Weighted clusters for the spin-1/2 Heisenberg model on a modulated pyrochlore lattice, J = (−1, 0.5)

Spins 1/2 sit on an infinite pyrochlore lattice with a periodic pattern of couplings. Its 3D cell has four sites (A1 to A4), and A3(1,0,0) is A3 shifted by (1,0,0) cells. Each cell's twelve bonds form two symmetry classes:
class 1, J₁ = −1: A1–A3, A1–A3(1,0,0), A2–A4, A2–A4(0,1,1) (making chains)
class 2, J₂ = 0.5: A1–A2, A1–A2(0,0,−1), A1–A4, A1–A4(0,1,0), A2–A3, A2–A3(1,0,1), A3–A4, A3–A4(−1,1,0) (making a connected net)
H = Σ J Sᵢ·Sⱼ counts each bond once, with ħ = 1. Bound the ground-state energy per site, e.

Bounds are rounded outwards (lower ones down, upper ones up), and a tiny safety margin can shift even round values. Gaps and percentages come from the printed numbers.

Let c₁, c₂ be the means of ⟨S·S⟩ over each class. Then e = −c₁ + c₂. Adding angular momenta shows −c₁ ≥ −1/4 on a bond and 4c₂ ≥ −3/2 on a four-arm star (A1, A2, A4, A2(0,0,−1), A4(0,1,0)). Multiplying by 1 and 0.25 and summing gives e ≥ −0.6250.

Any state bounds e from above. These repeat a unit along the given cell vectors, perhaps with commuting or disjoint gates on top, so that interval arithmetic can evaluate them on the infinite lattice.
optimized unit | repeated by | e ≤
four unentangled spins | (1,0,0) (0,1,0) (0,0,1) | −0.5 + 10⁻⁶
four spins with 12 commuting gates exp(−iθSᶻSᶻ), one a bond, in local axes | (1,0,0) (0,1,0) (0,0,1) | −0.5462
one 16-site cluster | (1,1,1) (1,0,2) (1,−1,−1) | −0.5318
one 16-site cluster joined by three 4-site gates | (1,1,1) (1,0,2) (1,−1,−1) | −0.5496

For Anderson's cluster bound, spread one cell's total couplings, −4 for c₁ and 4 for c₂, over the matching terms in a cluster, to make an operator W. Averaged over its symmetry copies, ⟨W⟩ = 4e in the ground state, so e ≥ λ/4 for its lowest eigenvalue λ. The weights can be tuned, and other terms added with weights that cancel over equivalent places, since neither changes that average. These are six of 48 clusters tried with tuned weights, each the best trade-off of bound and simplicity in its size range, except III, picked as a weaker contrast:
I, A1 with four of its six neighbours: A1, A2, A4, A2(0,0,−1), A4(0,1,0)
II, a class-1 bond with six of its eight neighbours: A1, A3, A2, A4, A2(0,0,−1), A4(0,1,0), A2(−1,0,−1), A4(−1,1,0)
III, a tetrahedron with four of its twelve neighbours: A1, A2, A3, A4, A1(−1,0,0), A3(1,0,0), A2(0,−1,−1), A4(0,1,1)
IV, A1 with its six neighbours and four further sites: A1, A3, A3(1,0,0), A2, A4, A2(0,0,−1), A4(0,1,0), A2(1,0,0), A4(1,0,0), A2(−1,0,−1), A4(−1,1,0)
V, A1 with its six neighbours and six further sites: A1, A3, A3(1,0,0), A1(1,0,0), A1(−1,0,0), A2, A4, A2(0,0,−1), A4(0,1,0), A2(1,0,0), A4(1,0,0), A2(−1,0,−1), A4(−1,1,0)
VI, a class-1 bond with its eight neighbours and six further sites: A1, A3, A2, A4, A1(−1,0,0), A3(1,0,0), A1(1,0,0), A3(−1,0,0), A2(0,0,−1), A4(0,1,0), A2(−1,0,−1), A4(−1,1,0), A2(1,0,0), A2(−1,0,0), A4(1,0,0), A4(−1,0,0)

The table has certified lower bounds on e, with the number of free weights in brackets. The gap is from a row's best bound to the best trial state's energy, relative to that energy's magnitude, 0.5496.
cluster | sites | bonds by class | equal weights | tuned weights | added pair terms | added four-site terms | gap | seconds
I | 5 | 2+4 | −0.6251 | none free | none free | none free | 14% | <0.1
II | 8 | 4+8 | −0.6085 | −0.5944 (3) | none free | −0.5943 (6) | 8.1% | 0.2
III | 8 | 6+4 | −0.6736 | −0.6540 (1) | none free | none free | 19% | 0.3
IV | 11 | 6+12 | −0.6023 | −0.5851 (4) | −0.5828 (7) | −0.5826 (55) | 6.0% | 1
V | 13 | 8+16 | −0.6215 | −0.5850 (6) | −0.5814 (12) | not run | 5.8% | 2
VI | 16 | 10+20 | −0.6151 | −0.5806 (9) | −0.5765 (21) | not run | 4.9% | 32
On VI, tuned weights close 53% of the gap from −0.6151 and added pair terms 6.3%. The 5 sites of I beat the 8 of III by 0.0289.

Number the sites of IV from 1 to 11. Each row's terms share its weight evenly.
for | terms | equal weight | mean in a ground state of that W | tuned weight
c₁ | 1–2, 1–3 | −4/3 | 0.219 | −5.046
c₁ | 4–5, 6–7 | −4/3 | 0.250 | 0.685
c₁ | 8–9, 10–11 | −4/3 | 0.250 | 0.361
c₂ | 1–4, 1–5, 1–6, 1–7 | 4/3 | −0.357 | 1.633
c₂ | 2–4, 2–5, 3–6, 3–7 | 4/3 | −0.375 | 0.907
c₂ | 2–10, 2–11, 3–8, 3–9 | 4/3 | −0.355 | 1.46
Equal weights let c₁ be 0.219 on 1–2 but 0.250 on the equivalent 8–9. Tuning gives these two terms the weights −2.5 and 0.18, and both means become 0.240 in a mixture of the tuned W's lowest states. For total Sᶻ = 1/2, 3/2, 5/2, 7/2, 9/2, W's lowest levels are −2.3402, −2.3402, −2.3402, −1.7220, −0.9485, and no other sector goes below the least of them. With these rounded weights, interval Cholesky factorization proves W ≥ −2.3402, so e ≥ −0.5851.

That optimum still tells apart operators that the lattice makes equivalent. Added terms equalize the set below, the best of up to four tried, using one of the three further free weights.
added terms | mean beforehand | weight
S·S on 1–8, 1–9, 1–10, 1–11 | −0.257 | 0.7
S·S on 2–6, 2–7, 3–4, 3–5 | −0.276 | −0.7
The six earlier weights are now −5, 0.7, 0.3, 3.2, 0.1, 0.7. With this rounding, W ≥ −2.3326, so e ≥ −0.5832, a gain of 0.0019. The table's −0.5828 comes from a separate certificate, with all seven free weights tuned to seven decimals.

The best lower bound is the table's entry for VI with added pair terms, whose certificate isn't printed. So −0.5765 ≤ e ≤ −0.5496, which is 0.0496 to 0.0765 below the unentangled state's −0.5. Quantum Monte Carlo on 864 sites at temperature 1/40 gives an uncertified −0.5542 ± 0.0001, 83% of the way from the lower bound to the upper.
uncertified mean | optimum of cluster VI | best trial state | difference × coefficient in e
c₁ | 0.2373 | 0.2321 | 0.0052
c₂ | −0.3391 | −0.3175 | 0.0216
The last column adds up to 0.0268, which differs from cluster VI's gap of 0.0269 owing to rounding.

Retuning cluster V, without added terms, at other values of J₂ gives these bounds, beside its uncertified means:
J₂ | e ≥ | c₁ | c₂
−0.1 | −0.3001 | 0.25 | 0.25
0.1 | −0.3143 | 0.25 | −0.33
0.3 | −0.4479 | 0.24 | −0.34
0.7 | −0.7235 | 0.24 | −0.35
0.9 | −0.8630 | 0.23 | −0.35
1.3 | −1.1433 | 0.23 | −0.35
Used as a trial state at another J₂, the original ground state has energy e + (2c₂)(J₂ − 0.5), which can't be below that row's bound. Since e ≤ −0.5496, J₂ = 1.3 gives c₂ ≥ (−1.1433 + 0.5496)/1.6 ≥ −0.372 and J₂ = 0.1 gives c₂ ≤ (−0.3143 + 0.5496)/(−0.8) ≤ −0.294.